Ground-state bootstrap of a ring of double wells

On the whole of ℝ⁴, with ħ = 1, H = ½(p_x² + p_y² + p_z² + p_w²) + V and
  V = −(x² + y² + z² + w²) + 0.5(x⁴ + y⁴ + z⁴ + w⁴) + [(x − w)² + (x − y)² + (y − z)² + (z − w)²].
Bound the ground energy E₀ on both sides.

Bounds, including derived ones, are rounded outwards (lower ones down, upper ones up). Widths and growth factors come from the printed numbers.

Expanded, V = 0.5x⁴ + 0.5y⁴ + 0.5z⁴ + 0.5w⁴ + x² − 2xy − 2xw + y² − 2yz + z² − 2zw + w². The ground state is invariant under (x, y, z, w) → (−x, −y, −z, −w), (y, w) → (w, y), (x, z) → (z, x) and (x, y, z, w) → (y, x, w, z). The partial derivatives of V are
  V_x = 2x³ + 2x − 2y − 2w
  V_y = 2y³ − 2x + 2y − 2z
  V_z = 2z³ − 2y + 2z − 2w
  V_w = 2w³ − 2x − 2z + 2w
Stationarity, ⟨[H, O]⟩ = 0, gives
  O = xp_x: ⟨p_x²⟩ = 2⟨x⁴⟩ + 2⟨x²⟩ − 2⟨xy⟩ − 2⟨xw⟩
So E₀ = ⟨ε⟩, with ε = 1.5x⁴ + 1.5y⁴ + 1.5z⁴ + 1.5w⁴ + 2x² − 4xy − 4xw + 2y² − 4yz + 2z² − 4zw + 2w².

Every state has ⟨O†O⟩ ≥ 0, and the ground state also has ⟨O†[H, O]⟩ ≥ 0, as O cannot lower its energy. For O = ∂_x + W, with a polynomial W, these are ⟨P⟩ ≥ 0 and ⟨N⟩ ≥ 0, where
  P = xV_x + W² − W_x, N = ½V_xx − 2WV_x + 0.5|∇W|², and likewise in the other variables.

From below:
  O = ∂_x + 1.7x − 0.7y − 0.3z − 0.7w: P₁ = 2x⁴ + 4.89x² − 4.38xy − 1.02xz − 4.38xw + 0.49y² + 0.42yz + 0.98yw + 0.09z² + 0.42zw + 0.49w² − 1.7
  O = ∂_y − 0.7x + 1.7y − 0.7z − 0.3w: P₂ = 2y⁴ + 0.49x² − 4.38xy + 0.98xz + 0.42xw + 4.89y² − 4.38yz − 1.02yw + 0.49z² + 0.42zw + 0.09w² − 1.7
  O = ∂_z − 0.3x − 0.7y + 1.7z − 0.7w: P₃ = 2z⁴ + 0.09x² + 0.42xy − 1.02xz + 0.42xw + 0.49y² − 4.38yz + 0.98yw + 4.89z² − 4.38zw + 0.49w² − 1.7
  O = ∂_w − 0.7x − 0.3y − 0.7z + 1.7w: P₄ = 2w⁴ + 0.49x² + 0.42xy + 0.98xz − 4.38xw + 0.09y² + 0.42yz − 1.02yw + 0.49z² − 4.38zw + 4.89w² − 1.7
  ε − 0.5P₁ − 0.5P₂ − 0.5P₃ − 0.5P₄ = 0.5x⁴ + 0.5y⁴ + 0.5z⁴ + 0.5w⁴ − 0.98x² − 0.04xy + 0.04xz − 0.04xw − 0.98y² − 0.04yz + 0.04yw − 0.98z² − 0.04zw − 0.98w² + 3.4
This is 1.35 plus a sum of squares, whose exact Gram matrix has size 11.
Hence E₀ ≥ 1.35.

From above:
  O = ∂_x + 2.5x − 0.15y − 0.19z − 0.15w: N₅ = −10x⁴ + 0.6x³y + 0.76x³z + 0.6x³w − 7x² + 10.6xy + 0.76xz + 10.6xw − 0.6y² − 0.76yz − 1.2yw − 0.76zw − 0.6w² + 4.16555
  O = ∂_y − 0.15x + 2.5y − 0.15z − 0.19w: N₆ = 0.6xy³ − 10y⁴ + 0.6y³z + 0.76y³w − 0.6x² + 10.6xy − 1.2xz − 0.76xw − 7y² + 10.6yz + 0.76yw − 0.6z² − 0.76zw + 4.16555
  O = ∂_z − 0.19x − 0.15y + 2.5z − 0.15w: N₇ = 0.76xz³ + 0.6yz³ − 10z⁴ + 0.6z³w − 0.76xy + 0.76xz − 0.76xw − 0.6y² + 10.6yz − 1.2yw − 7z² + 10.6zw − 0.6w² + 4.16555
  O = ∂_w − 0.15x − 0.19y − 0.15z + 2.5w: N₈ = 0.6xw³ + 0.76yw³ + 0.6zw³ − 10w⁴ − 0.6x² − 0.76xy − 1.2xz + 10.6xw − 0.76yz + 0.76yw − 0.6z² + 10.6zw − 7w² + 4.16555
  −ε − 0.2N₅ − 0.2N₆ − 0.2N₇ − 0.2N₈ = 0.5x⁴ − 0.12x³y − 0.152x³z − 0.12x³w − 0.12xy³ − 0.152xz³ − 0.12xw³ + 0.5y⁴ − 0.12y³z − 0.152y³w − 0.12yz³ − 0.152yw³ + 0.5z⁴ − 0.12z³w − 0.12zw³ + 0.5w⁴ − 0.36x² + 0.064xy + 0.176xz + 0.064xw − 0.36y² + 0.064yz + 0.176yw − 0.36z² + 0.064zw − 0.36w² − 3.33244
This is −3.76 plus a sum of squares, whose exact Gram matrix has size 11.
Hence E₀ ≤ 3.76.

Give weight 1 to x, y, z and w and weight 2 to each momentum. Both conditions, for all O up to a total weight, and stationarity, for products of two such O, form a semidefinite program in the moments. Its least and greatest ⟨H⟩ bound E₀, and its duals are checked exactly. The width between the bounds is relative to the zero-point energy, E₀ − min V ≈ 4.80.

constraints | free moments | lower | upper | width | seconds
⟨V⟩ with position moments only | 11 | −2.0001 | none | — | 0.03
weight 2, without ⟨O†[H, O]⟩ ≥ 0 | 11 | 1.45 | none | — | 0.06
weight 2 (19 operators) | 11 | 1.45 | 3.57 | 0.44 | 0.1
weight 3 (55 operators) | 32 | 2.768 | 2.99 | 0.046 | 0.4
weight 4 (140 operators) | 77 | 2.79482 | 2.842 | 0.0098 | 2
weight 5 (316 operators) | 174 | 2.7956517 | 2.79622 | 1.2×10⁻⁴ | 20

Trial states give E₀ ≤ 3.17 (Hartree product) and E₀ ≤ 2.7956617 (15 oscillator states a variable). The bootstrap's upper bound passes the first at weight 3.

With constraints left out at weight 4, each bound's distance from the opposite end of the best interval, [2.7956517, 2.7956617], grows by the factor in brackets:

restriction | lower | upper
momenta appear in no product | 2.751 (×53) | 3.33 (×12)
no product of two momenta | 2.7920 (×4.4) | 2.858 (×1.3)
no O above weight 2 mixes three variables | 2.7943 (×1.6) | 2.849 (×1.2)
⟨O†[H, O]⟩ ≥ 0 only to weight 3, stationarity kept | 2.768 (×33) | 2.99 (×4.2)
⟨O†O⟩ only to weight 3 | 2.785 (×13) | 2.880 (×1.8)

The same constraints bound other means. The further columns are uncertified.

mean of | certified at weight 4 | a loose optimum at weight 2, without ⟨O†[H, O]⟩ ≥ 0 | Hartree product state
x² | [0.478, 0.528] | 1.011 | 0.59
xy | [0.274, 0.328] | 0.80 | 0.37
yw | [0.241, 0.297] | 0.76 | 0.37
x⁴ | [0.559, 0.643] | 1.022 | 0.72
p_x² | [0.979, 1.032] | 0.87 | 1.15

The loose optimum has ⟨x⁴⟩/⟨x²⟩² = 1.00, as if |x| took a single value, while the true ratio is in [2.00, 2.82]. The covariance of x and y is in [0.274, 0.328], so they are correlated. The harmonic approximation min V + ½Σω, with min V ≈ −2 and ω ≈ 2.00, 2.83, 2.83, 3.46, gives 3.56, which is provably too high.